Cluster expansion of a lattice gas on the double hcp lattice: how to share the energy among clusters

The infinite double hcp lattice has sites (0,0,0), (0,0,2) of type A and (0,1,−1), (1,0,1) of type B, repeated with periods (1,1,0), (−1,2,0) and (0,0,4), with metric R² = x² + xy + y² + 2z². Each site has an occupation n = 0 or 1, and H = Σ V nᵢnⱼ + Σ W nᵢnⱼnₖ − Σ μ nᵢ, counting each pair once, with couplings labelled by symmetry class. W acts on every image of the equilateral triangle (0,0,0), (0,−1,1), (1,0,1) (3 per site).

class | R² | example | pairs per site
1 | 3 | (0,0,0) to (1,0,1), A–B | 3
1′ | 3 | (0,0,0) to (1,1,0), A–A | 3/2
1″ | 3 | (1,0,1) to (0,2,1), B–B | 3/2

Bound the ground-state energy per site, E₀, for (V₁, V₁′, V₁″, W, μ) = (−3, 1, 2, 1, 2), (8, 8, 3, −2, 11) and (3, −1, −1, 1, 21).

With spatial averages θ = ⟨n⟩, P = ⟨nᵢnⱼ⟩ and T = ⟨nᵢnⱼnₖ⟩, the energy per site is E = 3V₁P₁ + (3/2)V₁′P₁′ + (3/2)V₁″P₁″ + 3WT − (1/2)μθ_A − (1/2)μθ_B. If a cluster's energy ε averages to E over its symmetry images, then E₀ ≥ min ε. Equal shares divide each coefficient by the number of such terms in the cluster. Optimized shares, from a linear program, move weight between terms that are congruent under the lattice's symmetries. Consistent marginals also allow differences of congruent products that are not in H, which average to zero too. Every bound is checked exactly on all states. The clusters need not be nested, and a site's letter also stands for its value.

sites | cluster | terms in θ_A, θ_B, P₁, P₁′, P₁″, T | states up to symmetry
6 | a (0,0,0), b (1,1,0), c (−1,2,0), d (1,0,1), e (−1,1,1), f (0,2,1) | 3, 3, 6, 3, 3, 3 | 20
7 | a (0,1,−1), b (0,0,0), c (1,1,0), d (−1,2,0), e (1,0,1), f (−1,1,1), g (0,2,1) | 3, 4, 9, 3, 3, 3 | 40
9 | a (0,0,0), b (1,1,0), c (−1,2,0), d (1,0,1), e (−1,1,1), f (0,2,1), g (0,0,2), k (1,1,2), l (−1,2,2) | 6, 3, 12, 6, 3, 6 | 74
11 | a (0,1,−1), b (0,0,0), c (1,1,0), d (−1,2,0), e (1,0,1), f (−1,1,1), g (0,2,1), k (0,0,2), l (1,1,2), m (−1,2,2), o (0,1,3) | 6, 5, 18, 6, 3, 6 | 268
13 | a (2,−1,0), b (0,0,0), c (1,1,0), d (2,−2,1), e (0,−1,1), f (3,−1,1), g (1,0,1), k (−1,1,1), l (2,1,1), m (0,2,1), o (2,−1,2), p (0,0,2), r (1,1,2) | 6, 7, 18, 6, 12, 18 | 872

The 7-site cluster can be checked by hand. The table below lists its states up to symmetry, with their sums of the terms in θ_A, θ_B, P₁, P₁′, P₁″, T, and their energies.
For (−3, 1, 2, 1, 2), equal shares for (θ_A, θ_B, P₁, P₁′, P₁″, T) are (−1/3, −1/4, −1, 1/2, 1, 1), which gives ε₁ ≥ −21/4. Adding −(13/24)(be + bf + ce + cg + df + dg) + (13/12)(ab + ac + ad), which averages to 0, gives ε₁′ ≥ −25/6.
For (8, 8, 3, −2, 11), equal shares are (−11/6, −11/8, 8/3, 4, 3/2, −2), which gives ε₂ ≥ −77/24. Adding (11/72)(e + f + g) − (11/24)a, which averages to 0, gives ε₂′ ≥ −55/18.
For (3, −1, −1, 1, 21), equal shares are (−7/2, −21/8, 1, −1/2, −1/2, 1), which gives ε₃ ≥ −51/4. Adding (1/16)(be + bf + ce + cg + df + dg) − (1/8)(ab + ac + ad), which averages to 0, gives ε₃′ ≥ −25/2.

abcdefg | sums of its terms | 12ε₁ | 24ε₁′ | 24ε₂ | 18ε₂′ | 8ε₃ | 16ε₃′
0000000 | 0, 0, 0, 0, 0, 0 | 0 | 0 | 0 | 0 | 0 | 0
0000001 | 0, 1, 0, 0, 0, 0 | −3 | −6 | −33 | −22 | −21 | −42
0000011 | 0, 2, 0, 0, 1, 0 | 6 | 12 | −30 | −17 | −46 | −92
0000111 | 0, 3, 0, 0, 3, 0 | 27 | 54 | 9 | 15 | −75 | −150
0001000 | 1, 0, 0, 0, 0, 0 | −4 | −8 | −44 | −33 | −28 | −56
0001001 | 1, 1, 1, 0, 0, 0 | −19 | −51 | −13 | −7 | −41 | −81
0001011 | 1, 2, 2, 0, 1, 1 | −10 | −46 | 6 | 10 | −50 | −98
0001100 | 1, 1, 0, 0, 0, 0 | −7 | −14 | −77 | −55 | −49 | −98
0001101 | 1, 2, 1, 0, 1, 0 | −10 | −33 | −10 | −2 | −66 | −131
0001111 | 1, 3, 2, 0, 3, 1 | 11 | −4 | 45 | 42 | −79 | −156
0011000 | 2, 0, 0, 1, 0, 0 | −2 | −4 | 8 | 6 | −60 | −120
0011001 | 2, 1, 2, 1, 0, 0 | −29 | −84 | 103 | 80 | −65 | −128
0011010 | 2, 1, 1, 1, 0, 0 | −17 | −47 | 39 | 32 | −73 | −145
0011011 | 2, 2, 3, 1, 1, 1 | −20 | −79 | 122 | 97 | −74 | −145
0011110 | 2, 2, 2, 1, 1, 0 | −20 | −66 | 106 | 85 | −90 | −178
0011111 | 2, 3, 4, 1, 3, 2 | 1 | −50 | 177 | 141 | −87 | −170
0111000 | 3, 0, 0, 3, 0, 0 | 6 | 12 | 156 | 117 | −96 | −192
0111001 | 3, 1, 2, 3, 0, 0 | −21 | −68 | 251 | 191 | −101 | −200
0111011 | 3, 2, 4, 3, 1, 1 | −24 | −100 | 334 | 256 | −102 | −200
0111111 | 3, 3, 6, 3, 3, 3 | −3 | −84 | 405 | 312 | −99 | −192
1000000 | 0, 1, 0, 0, 0, 0 | −3 | −6 | −33 | −33 | −21 | −42
1000001 | 0, 2, 0, 0, 0, 0 | −6 | −12 | −66 | −55 | −42 | −84
1000011 | 0, 3, 0, 0, 1, 0 | 3 | 6 | −63 | −50 | −67 | −134
1000111 | 0, 4, 0, 0, 3, 0 | 24 | 48 | −24 | −18 | −96 | −192
1001000 | 1, 1, 1, 0, 0, 0 | −19 | −12 | −13 | −18 | −41 | −84
1001001 | 1, 2, 2, 0, 0, 0 | −34 | −55 | 18 | 8 | −54 | −109
1001011 | 1, 3, 3, 0, 1, 1 | −25 | −50 | 37 | 25 | −63 | −126
1001100 | 1, 2, 1, 0, 0, 0 | −22 | −18 | −46 | −40 | −62 | −126
1001101 | 1, 3, 2, 0, 1, 0 | −25 | −37 | 21 | 13 | −79 | −159
1001111 | 1, 4, 3, 0, 3, 1 | −4 | −8 | 76 | 57 | −92 | −184
1011000 | 2, 1, 2, 1, 0, 0 | −29 | −6 | 103 | 69 | −65 | −134
1011001 | 2, 2, 4, 1, 0, 0 | −56 | −86 | 198 | 143 | −70 | −142
1011010 | 2, 2, 3, 1, 0, 0 | −44 | −49 | 134 | 95 | −78 | −159
1011011 | 2, 3, 5, 1, 1, 1 | −47 | −81 | 217 | 160 | −79 | −159
1011110 | 2, 3, 4, 1, 1, 0 | −47 | −68 | 201 | 148 | −95 | −192
1011111 | 2, 4, 6, 1, 3, 2 | −26 | −52 | 272 | 204 | −92 | −184
1111000 | 3, 1, 3, 3, 0, 0 | −33 | 12 | 315 | 228 | −93 | −192
1111001 | 3, 2, 5, 3, 0, 0 | −60 | −68 | 410 | 302 | −98 | −200
1111011 | 3, 3, 7, 3, 1, 1 | −63 | −100 | 493 | 367 | −99 | −200
1111111 | 3, 4, 9, 3, 3, 3 | −42 | −84 | 564 | 423 | −96 | −192

For (−3, 1, 2, 1, 2), take vacancies only where 2x + 3z ≡ 1 mod 6 (12-site cell, space group Cmcm). Its moments (θ_A, θ_B, P₁, P₁′, P₁″, T) are (1, 2/3, 2/3, 1, 1/3, 1/3), so E₀ ≤ −25/6. The table gives a lowest state of each cluster under equal shares, and its lower bounds. Gaps, in brackets, are relative to the ordering energy (a uniformly random configuration’s energy minus this one’s), −7/4 + 25/6 = 29/12. Consistent marginals gain nothing over optimized shares on these clusters. An entry “same” repeats the bound to its left.

sites | lowest state | equal | optimized
6 | 111011 | −25/6 | same
7 | 1111011 | −21/4 (45%) | −25/6
9 | 111011111 | −25/6 | same
11 | 11110111111 | −53/10 (47%) | −25/6
13 | 1110111001111 | −121/28 (6.4%) | −25/6

So E₀ = −25/6. On 7 sites equal shares pick 1111011, which, averaged over the cluster's symmetries, gives ⟨ab⟩ = 1 but ⟨be⟩ = 2/3, although these are congruent.

For (8, 8, 3, −2, 11), take particles only at (0,0,0), (0,2,1), (0,0,2), (2,0,3), with periods (2,2,0), (−2,4,0), (0,0,4) (16-site cell, space group P6₃/mmc). Its moments are (1/4, 1/4, 0, 0, 0, 0), so E₀ ≤ −11/4. Gaps, in brackets, are relative to the ordering energy, 31/8 + 11/4 = 53/8. Consistent marginals gain nothing over optimized shares on these clusters.

sites | lowest state | equal | optimized
6 | 001100 | −11/3 (14%) | same
7 | 0001100 | −77/24 (6.9%) | −55/18 (4.6%)
9 | 001100001 | −11/3 (14%) | same
11 | 10000010001 | −33/10 (8.3%) | −55/18 (4.6%)
13 | 0011110100001 | −647/168 (17%) | −11/4

So E₀ = −11/4. On 7 sites equal shares pick 0001100, which gives ⟨a⟩ = 0 but ⟨e⟩ = 1/3.

For (3, −1, −1, 1, 21), take vacancies only where 4x + 4y + z ≡ 1, 3 mod 8 (8-site cell, space group C2/m). Its moments are (1, 1/2, 1/2, 1, 1/6, 1/6), so E₀ ≤ −25/2. Gaps, in brackets, are relative to the ordering energy, −69/8 + 25/2 = 31/8. Consistent marginals gain nothing over optimized shares on these clusters.

sites | lowest state | equal | optimized
6 | 111001 | −25/2 | same
7 | 0111011 | −51/4 (6.5%) | −25/2
9 | 111001111 | −25/2 | same
11 | 11110011111 | −133/10 (21%) | −25/2
13 | 1111110111111 | −59/4 (58%) | −25/2

So E₀ = −25/2.

The linear programs for the two largest clusters took 0.1 s on 11 sites and 0.3 s on 13 sites.